Is there a gap in a qutrit chain with the moves 02 ↔ 20 and 10 ↔ 21?

Each site of an infinite chain has the states |0⟩, |1⟩, |2⟩, and H = Σhᵢ, where hᵢ acts on 2 consecutive sites as P₁ + P₂, with orthogonal projectors on
P₁: |02⟩ − 2|20⟩
P₂: |10⟩ − |21⟩
Bound Δ, the infimum of the positive spectrum over all finite defects and domain walls between zero-energy states.

Lower bounds on the levels εₘ are rounded down.

The moves conserve the count N(1). Up to period 3, the repeating patterns on which no term acts are 0, 1 and 2.

On 3 sites, h₁+h₂ splits the strings on which it acts into connected classes:
002 020 200 (and 1 more with this spectrum): [[1,−2,0], [−2,5,−2], [0,−2,4]]/5, eigenvalues 0, 3/5, 7/5
010 021 201 (and 1 more with this spectrum): [[5,−5,0], [−5,7,−4], [0,−4,8]]/10, characteristic polynomial x(10x² − 20x + 9), eigenvalues 0, (10 − √10)/10, (10 + √10)/10
100 210 221: [[1,−1,0], [−1,2,−1], [0,−1,1]]/2, eigenvalues 0, 1/2, 3/2
101 211 (and 1 more with this spectrum): [[1,−1], [−1,1]]/2, eigenvalues 0, 1

On 4 sites, h₁+h₂+h₃ has these lowest classes:
0002 0020 0200 2000 (and 1 more with this spectrum): [[1,−2,0,0], [−2,5,−2,0], [0,−2,5,−2], [0,0,−2,4]]/5, characteristic polynomial x(x − 1)(25x² − 50x + 17), eigenvalues 0, (5 − 2√2)/5, 1, (5 + 2√2)/5
0100 0210 0221 2010 2021 2201 (and 1 more with this spectrum): [[5,−5,0,0,0,0], [−5,12,−5,−4,0,0], [0,−5,7,0,−4,0], [0,−4,0,13,−5,0], [0,0,−4,−5,15,−4], [0,0,0,0,−4,8]]/10, characteristic polynomial x(1000x⁵ − 6000x⁴ + 13390x³ − 13820x² + 6561x − 1140), eigenvalues 0, 0.430, 0.708, 1.08, 1.56, …
1000 2100 2210 2221: [[1,−1,0,0], [−1,2,−1,0], [0,−1,2,−1], [0,0,−1,1]]/2, characteristic polynomial x(x − 1)(2x² − 4x + 1), eigenvalues 0, (2 − √2)/2, 1, (2 + √2)/2

Lower bounds. Let εₘ be the least nonzero level of m consecutive terms with open ends. Terms more than 1 apart commute, so their products are ≥ 0, and ‖h‖ ≤ 1. Squaring the block and adding its translates, as Knabe did, then gives Δ ≥ (mεₘ − 1)/(m − 1), which no length below makes positive. A semidefinite program also looks for a γ for which H² − γH splits into positive m-term pieces and positive distant products, so Δ ≥ γ.
m | largest matrix | εₘ ≥ | in the class of | unknowns in the program | γ | seconds
2 | 3 | 1/2 | 100 | 2 | none | 0.01
3 | 6 | 0.2928 | 1000 | 17 | none | 0.03
4 | 10 | 0.1909 | 10000 | 108 | none | 0.08
5 | 20 | 0.1339 | 100000 | – | not run | 0.07
6 | 35 | 0.0990 | 1000000 | – | not run | 0.2
7 | 70 | 0.0761 | 10000000 | – | not run | 0.5
8 | 126 | 0.0603 | 100000000 | – | not run | 2

Upper bounds. H maps a finite defect in such patterns only to other shapes and positions of it, and any positive level among these is at least Δ (z is the Bloch phase per step, tried at ±1). A search of hundreds of defects for low levels gave these examples:
- …111 0 111… and …111 2 111… form a closed class, which stays in place. On it 2H = [[1,−1], [−1,1]]. Here there is 1 zero mode, and the next level is 1.
- …000 2 000… only hops, in steps of 1. On it 5H = 5 − 2z − 2z⁻¹. At z = 1 this is 1/5.
- …222 1 000… only hops, in steps of 1. On it 2H = 2 − z − z⁻¹. Its rank is 0 at z = 1 but 1 at z = −1. So a band rises continuously from zero, as about 0.50 times the squared change in wave number.

Hence Δ = 0, and no block of any length could give a positive bound.